Bounds on the spread of a π₁ hole in 1,3,5-triazine

1,3,5-Triazine, C₃H₃N₃, is the planar ring N–CH–N–CH–N–CH, numbered 1 to 6 in that order. The ring atoms lie on a circle in the yz plane, with z pointing from its centre to N1 and numbers increasing from +z towards +y, and outside bonds are radial. Its bonds, and their symmetric copies, are N1–C2 = 1.33 and C–H = 1.09 Å. Ĥ is the Coulomb Hamiltonian of 6 π electrons (36 more are frozen) in 6 orbitals: π₁² π₂² π₃² of Hartree–Fock (RHF) in cc-pVDZ, and the 3 virtual π combinations closest to the STO-3G space. Its rounded integrals define a finite-basis problem, not the continuum one. Energies are in eV, with totals counted from E(RHF) = −278.705 Eh. The Fock levels are π₁ −16.42, π₂ −11.65, π₃ −11.65, π₄ 4.94, π₅ 4.94 and π₆ 11.28. Percentages are uncertified weights of vectors in excitations i → a of the RHF determinant (only the largest are listed).

ψ is the lowest of 95 ¹A₁ states (in C₂v). An electron is suddenly removed from π₁. Bound the probability F(t) that the ion is left less than t above ψ, from k Lanczos steps on the normalized hole state. Their diagonal and off-diagonal elements a_k and b_k are fixed by its first 2k energy moments (ψ comes from an untimed, verified diagonalization). Bounds are rounded outwards. Widths are taken from the printed bounds; other table entries, intermediate steps and diagnostics use unrounded values.

The π₁ spin orbital has occupation 0.9812, and its hole spreads over 108 ²B₁ states with mean a₁ = 16.879, against Koopmans' 16.42. The variance, b₁² = 3.206², is 43% π₂ π₃ → π₄, 21% π₂² → π₅ and 21% π₃² → π₅. By Cantelli, F(13) ≤ 3.206²/(3.206² + 3.879²) ≈ 0.406 and F(25) ≥ 8.121²/(3.206² + 8.121²) ≈ 0.865.

With a₂ = 23.021 and b₂ = 6.063, the orthonormal polynomials at t = 19 are p₁ = 2.121/3.206 = 0.6616 and p₂ = (−4.021×0.6616 − 3.206)/6.063 = −0.9676. So a line at 19 can hold at most 1/(1 + 0.6616² + 0.9676²) ≈ 0.422. It does so when the Lanczos matrix is extended to 3×3 with the diagonal element 19 − 6.063×0.6616/(−0.9676) ≈ 23.1, which gives the rounded weights 0.5460 at 14.5, 0.4213 at 19 and 0.0327 at 29.6. By the Chebyshev–Markov–Stieltjes inequalities, its weight below t, without and with that line, encloses the true one: F(19) is in [0.545, 0.968]. No gap is needed.

The chain goes on with (a, b) = (34.4, 6.3), (39.8, 13.1), …, and 32 steps take 2 ms. The table bounds F(t), and its last row the most that any cell of a fine partition of the energy axis can hold:
t | k = 1 | k = 2 | k = 4 | k = 8 | k = 16 | k = 32
13 | [0, 0.406] | [0, 0.217] | [0, 0.015] | [0, 0.001] | [0, 0.001] | [0, 0.001]
15 | [0, 0.745] | [0, 0.713] | [0, 0.666] | [0, 0.019] | [0, 0.001] | [0, 0.001]
16 | [0, 0.931] | [0.010, 0.904] | [0.526, 0.771] | [0.737, 0.739] | [0.738, 0.739] | [0.738, 0.739]
17 | [0.001, 1] | [0.181, 0.938] | [0.670, 0.780] | [0.738, 0.739] | [0.738, 0.739] | [0.738, 0.739]
18 | [0.108, 1] | [0.396, 0.955] | [0.705, 0.793] | [0.738, 0.739] | [0.738, 0.739] | [0.738, 0.739]
19 | [0.304, 1] | [0.545, 0.968] | [0.720, 0.817] | [0.738, 0.740] | [0.738, 0.739] | [0.738, 0.739]
21 | [0.622, 1] | [0.708, 0.989] | [0.735, 0.952] | [0.738, 0.864] | [0.738, 0.739] | [0.738, 0.739]
25 | [0.865, 1] | [0.866, 1] | [0.956, 0.997] | [0.962, 0.996] | [0.981, 0.996] | [0.995, 0.996]
any one line | ≤ 1 | ≤ 0.90 | ≤ 0.76 | ≤ 0.74 | ≤ 0.74 | ≤ 0.74

Diagonalization (uncertified) finds the main lines 0.74 at 15.10 (71% π₁ hole), 0.22 at 21.16 (23% π₂ π₃ → π₄) and 0.032 at 24.96 (32% π₁ π₃ → π₅). By k = 32, at least 26% of the π₁ hole is provably outside its strongest line.

For each hole, the same bounds on F at a window's two ends bound the weight in it:
hole | occupation | a₁ | b₁ | k | heaviest Ritz line | window | weight in it
π₁ | 0.981 | 16.88 | 3.21 | 32 | 0.738 at 15.10 | 13 to 17 | [0.738, 0.739]
π₃ | 0.958 | 12.52 | 3.44 | 32 | 0.932 at 11.63 | 10 to 14 | [0.932, 0.933]